A one-dimensional cluster A₂B₂C with contact forces

The real line holds two bosons A of mass 2, two bosons B of mass 1 and a fixed centre C. H = Σpᵢ²/2mᵢ + Σgᵢⱼδ(xᵢ − xⱼ) over ten pairs (ħ = 1), where g(AA) = 2, g(AB) = −2, g(AC) = 0, g(BB) = −3 and g(BC) = −1. Is A₂B₂C stable, and where is the bottom E of its spectrum?

Decimal bounds, including those on the margin of stability, are rounded outwards (lower ones down, upper ones up). Percentages come from the printed bounds.

A pair of reduced mass μ has the cusp exp(−κ|x|), with κ = −μg: κ(AA) = −2 × 1 = −2, κ(AB) = 2 × 2/3 = 4/3, κ(AC) = 0 × 2 = 0, κ(BB) = 3 × 1/2 = 3/2 and κ(BC) = 1 × 1 = 1. So AB is bound at −½ × 4/3 × 2 = −4/3, B₂ is bound at −½ × 3/2 × 3 = −9/4 and BC is bound at −½ × 1 × 1 = −1/2.

Share each particle's kinetic energy equally among its attractive pairs (two for A, four for B), which then have reduced masses μ(AB) = 2, μ(BB) = 2 and μ(BC) = 4. Dropping the AA repulsion leaves E ≥ −Σμg²/2 = −29.

Barta: E is at least the least Hψ/ψ of any positive ψ. The product ψ of the ten cusps cancels every δ, and decays in each gap at the rate a = Σκ of the pairs spanning it. With vᵢ = −∂ᵢ ln ψ/mᵢ, the 16 orderings up to reflection have
ordering | a | v | Hψ/ψ = −Σ½mv² | probability
AABBC | 2/3, 16/3, 31/6, 2 | −1/3, −7/3, 1/6, 19/6, 0 | −127/12 | 0.0400
AABCB | 2/3, 16/3, 31/6, 31/6 | −1/3, −7/3, 1/6, 0, 31/6 | −227/12 | 0.0155
AACBB | 2/3, 16/3, 22/3, 31/6 | −1/3, −7/3, 0, 13/6, 31/6 | −85/4 | 0.0109
ABABC | 2/3, 19/6, 31/6, 2 | −1/3, −5/2, −1, 19/6, 0 | −37/4 | 0.0673
ABACB | 2/3, 19/6, 31/6, 31/6 | −1/3, −5/2, −1, 0, 31/6 | −211/12 | 0.0261
ABBAC | 2/3, 19/6, 8/3, 2 | −1/3, −5/2, 1/2, 1/3, 0 | −125/36 | 0.1304
ABBCA | 2/3, 19/6, 8/3, 2/3 | −1/3, −5/2, 1/2, 0, 1/3 | −125/36 | 0.3913
ABCAB | 2/3, 19/6, 19/6, 31/6 | −1/3, −5/2, 0, −1, 31/6 | −211/12 | 0.0425
ABCBA | 2/3, 19/6, 19/6, 2/3 | −1/3, −5/2, 0, 5/2, 1/3 | −233/36 | 0.1648
ACABB | 2/3, 8/3, 22/3, 31/6 | −1/3, 0, −7/3, 13/6, 31/6 | −85/4 | 0.0218
ACBAB | 2/3, 8/3, 19/6, 31/6 | −1/3, 0, −1/2, −1, 31/6 | −175/12 | 0.0505
BAABC | 31/6, 19/6, 31/6, 2 | −31/6, 1, −1, 19/6, 0 | −733/36 | 0.0087
BAACB | 31/6, 19/6, 31/6, 31/6 | −31/6, 1, −1, 0, 31/6 | −1033/36 | 0.0034
BABAC | 31/6, 19/6, 8/3, 2 | −31/6, 1, 1/2, 1/3, 0 | −175/12 | 0.0168
BACAB | 31/6, 19/6, 19/6, 31/6 | −31/6, 1, 0, −1, 31/6 | −1033/36 | 0.0027
BBAAC | 31/6, 22/3, 8/3, 2 | −31/6, −13/6, 7/3, 1/3, 0 | −85/4 | 0.0073
The least value, in BAACB and BACAB, proves E ≥ −1033/36 ≥ −28.6945. The probabilities go as 1/Πa, halved for ABCBA and BACAB with no separate mirror image, and averaging with their unrounded values gives E ≤ −7.6060.

The v need not be a gradient. Squaring ∂ᵢ + mᵢvᵢ proves E ≥ −max Σ½mv² whenever the separation speeds of two neighbours, before and after their exchange, add up to at least −2g: −4 for AA, 4 for AB, 0 for AC, 6 for BB and 2 for BC. The centre C keeps v = 0. The optimum rounds to this, with v reversed and negated in mirror images.
ordering | v | Σ½mv²
AABBC | −1.13, −3.13, −1.27, 1.73, 0 | 13.3767
AABCB | −0.46, −2.46, −0.63, 0, 3.73 | 13.4181
AACBB | 0, −1.7, 0, 1.37, 4.37 | 13.3769
ABABC | −2.48, −3.05, −0.91, 1.9, 0 | 13.43475
ABACB | −1.76, −2.32, −0.15, 0, 3.9 | 13.4163
ABBAC | −2.73, −2.87, 0.13, 1.32, 0 | 13.3222
ABBCA | −2.79, −2.78, 0.22, 0, 1.32 | 13.4149
ABCAB | −1.78, −2.09, 0, −0.15, 4.01 | 13.415
ABCBA | −2.06, −2.22, 0, 2.22, 2.06 | 13.4156
ACABB | −0.14, 0, −1.7, 1.37, 4.37 | 13.3965
ACBAB | −0.99, 0, −0.09, 0.84, 4.83 | 13.3542
BAABC | −4.33, 0.24, −1.76, 1.32, 0 | 13.40085
BAACB | −3.42, 1.14, −0.86, 0, 3.32 | 13.3986
BABAC | −4.87, −0.73, 0.07, 0.99, 0 | 13.3739
BACAB | −3.45, 0.86, 0, −0.86, 3.45 | 13.3817
BBAAC | −4.06, −1.06, 2.14, 0.14, 0 | 13.4028
In ABCAB, for instance, AB has −0.31 + 4.31 = 4 with BACAB, BC has 2.09 − 0.09 = 2 with ACBAB, CA has −0.15 + 0.15 = 0 with ABACB and AB has 4.16 − 0.16 = 4 with ABCBA. Hence E ≥ −13.43475.

For an upper bound, let the rate in a gap depend freely on the two groups that it separates: a = 2.8 for A–AB₂C, 4.5 for B–A₂BC, 4.3 for C–A₂B₂, 6.6 for A₂–B₂C, 5.1 for AB–ABC, 5 for AC–AB₂, 6.6 for B₂–A₂C and 6.7 for BC–A₂B.
ordering | probability, rounded to sum to 1 | v | Σ½mv² | contacts Σga
AABBC | 0.0507 | −1.4, −1.9, −0.1, 2.4, 0 | 8.455 | 5.6 − 13.2 − 20.1 − 4.3 = −32
AABCB | 0.0485 | −1.4, −1.9, −0.1, 0, 4.5 | 15.70 | 5.6 − 13.2 − 6.7 − 4.5 = −18.8
AACBB | 0.0492 | −1.4, −1.9, 0, 2.1, 4.5 | 17.90 | 5.6 − 6.6 − 13.5 = −14.5
ABABC | 0.0656 | −1.4, −2.3, −0.8, 2.4, 0 | 8.125 | −5.6 − 10.2 − 13.4 − 4.3 = −33.5
ABACB | 0.0627 | −1.4, −2.3, −0.8, 0, 4.5 | 15.37 | −5.6 − 10.2 − 4.5 = −20.3
ABBAC | 0.0880 | −1.4, −2.3, 0.1, 0.35, 0 | 4.733 | −5.6 − 15.3 − 10 = −30.9
ABBCA | 0.1351 | −1.4, −2.3, 0.1, 0, 1.4 | 6.570 | −5.6 − 15.3 − 5 = −25.9
ABCAB | 0.0824 | −1.4, −2.3, 0, 0.3, 4.5 | 14.82 | −5.6 − 5.1 − 9 = −19.7
ABCBA | 0.0662 | −1.4, −2.3, 0, 2.3, 1.4 | 9.210 | −5.6 − 5.1 − 5.1 − 5.6 = −21.4
ACABB | 0.0650 | −1.4, 0, −0.8, 2.1, 4.5 | 14.93 | −13.2 − 13.5 = −26.7
ACBAB | 0.0841 | −1.4, 0, −0.1, 0.3, 4.5 | 12.18 | −5 − 10.2 − 9 = −24.2
BAABC | 0.0409 | −4.5, −0.3, −0.8, 2.4, 0 | 13.74 | −9 + 10.2 − 13.4 − 4.3 = −16.5
BAACB | 0.0390 | −4.5, −0.3, −0.8, 0, 4.5 | 20.98 | −9 + 10.2 − 4.5 = −3.3
BABAC | 0.0547 | −4.5, −0.3, 0.1, 0.35, 0 | 10.34 | −9 − 10.2 − 10 = −29.2
BACAB | 0.0256 | −4.5, −0.3, 0, 0.3, 4.5 | 20.43 | −9 − 9 = −18
BBAAC | 0.0423 | −4.5, −2.1, 0.8, 0.35, 0 | 13.09 | −13.5 − 13.2 + 10 = −16.7
The unrounded entries give E ≤ −11.5948, and sums of 3, 8 and 24 such functions, with identical particles told apart and then symmetrized, give −11.6900, −12.0060 and −12.1299 (4.1 s).

Against E ≤ −12.1299, relative gaps are 139% for shared kinetic energy, 137% for Barta and 10% for the unrounded v, whose bound is −13.3949 (50 ms). Dropping the AA repulsion lowers that to −15.251. Uncertified, the optimum's multipliers (and the trial state) give probability 0.081 (0.120) to ABBCA, 0.107 (0.097) to ABCAB and 0.094 (0.095) to ACBAB, the trial state's three likeliest orderings, while ⟨δ⟩ is 0.39 (0.86) for AA, 1.98 (1.86) for AB, 1.27 (1.69) for AC, 2.30 (2.20) for BB and 2.41 (2.18) for BC.

The same bound on the fragments gives thresholds of at least −10.0906 for C + A₂B₂, at least −9.4637 for A + AB₂C, at least −6.5652 for AC + AB₂, at least −4.2909 for A₂ + B₂C, at least −3.7375 for B + A₂BC, at least −3.5835 for AB + ABC, at least −3.1894 for BC + A₂B and −9/4 for B₂ + A₂C. So A₂B₂C is stable, by at least 2.0393, or about 17% of |E|.